Inner projections for two anyons with statistics parameter 1/2 in a trap, with van der Waals repulsion

Two anyons in a plane gain the phase exp(iπα), α = 1/2, on exchange, and their wavefunction vanishes at contact. They have H = ½(p₁² + p₂² + r₁² + r₂²) + V in oscillator units, with V = 500/r⁶ at distance r. E is the lowest level with relative angular momentum −2 + α and an unexcited centre of mass.

Bounds are rounded outwards (lower ones down, upper ones up). Gaps come from the printed numbers.

Write the state as f(r) times the free r^(3/2) exp(−r²/4). On f, H = 7/2 + K + V, and means ⟨…⟩ have the weight r⁴ exp(−r²/2). Here Krᵏ = k rᵏ − k(k + 3) rᵏ⁻², so Kr = −4/r + r and Kr² = −10 + 2r². Its levels are 0, 2, 4, 6, … ⟨Krᵏ⟩ = 0 and ⟨r⟩ = μ = (8/3)√(2/π) ≈ 2.127692 give ⟨r⁻¹⟩ = (1/4)μ, ⟨r²⟩ = 5, ⟨r³⟩ = 6μ, ⟨r⁴⟩ = 35, ⟨r⁵⟩ = 48μ, ⟨r⁶⟩ = 315, ⟨r⁷⟩ = 480μ, ⟨r⁸⟩ = 3465, ⟨r⁹⟩ = 5760μ and ⟨r¹⁰⟩ = 45045.

Schwarz's inequality gives V ≥ |g⟩⟨g|/⟨g²/V⟩ for any g. Choosing g = (K − ε)f makes this weaker repulsion solvable: it lifts as many of K's levels above ε as the quadratic form G = ⟨fg⟩ + ⟨g²/V⟩ has negative directions. Try f = 1, with Kf = 0 and 1/V = r⁶/500:
⟨r⁶f²⟩ = ⟨r⁶⟩ = 315.
So G = (63/100)ε² − ε, negative from 0 to 1.587. Hence E − 7/2 ≥ 1.587.

At ε = 2.03, two levels must be lifted:
f = 1 − 0.401r + 0.0199r²
g = 1.604/r − 2.229 + 0.41303r − 0.000597r²
⟨fg⟩ ≈ −0.1158
⟨g²/V⟩ ≈ 0.1081;
f = 1 − 1.93r + 0.828r²
g = 7.72/r − 10.31 + 1.9879r − 0.02484r²
⟨fg⟩ ≈ ⟨7.72/r − 25.2096 + 28.27836r − 12.398167r² + 1.6939224r³ − 0.02056752r⁴⟩ ≈ −2.02133
⟨g²/V⟩ ≈ ⟨0.1191968r⁴ − 0.3183728r⁵ + 0.27397855r⁶ − 0.082748055r⁷ + 0.0089278944r⁸ − 0.00019751774r⁹ + 1.2340512×10⁻⁶r¹⁰⟩ ≈ 2.02008.
G ≈ [[−0.0077, 0.000122], [0.000122, −0.00125]] is negative definite, so E − 7/2 ≥ 2.03. Bazley's projection on 1, 2, 4, 8 and 16 of K's eigenfunctions gives 1.587, 1.900, 1.983, 2.0570 and 2.05916.

Building f from the first n of 1, r, r², …, with Rayleigh–Ritz in r, r², r³, …, encloses E − 7/2. Gaps are relative to V's shift of this level, about 2.06.
n | lower | upper | gap | time
2 | 1.64 | 3.84 | 107% | 8 ms
3 | 2.030 | 2.127 | 4.7% | 9 ms
4 | 2.037 | 2.123 | 4.2% | 10 ms
6 | 2.054 | 2.068 | 0.68% | 20 ms
8 | 2.0579 | 2.0617 | 0.18% | 30 ms
12 | 2.05948 | 2.05982 | 0.017% | 50 ms
16 | 2.059641 | 2.059684 | 0.0021% | 0.096 s
24 | 2.0596638 | 2.0596651 | 6.3×10⁻⁵% | 0.20 s
So 5.5596638 ≤ E ≤ 5.5596651.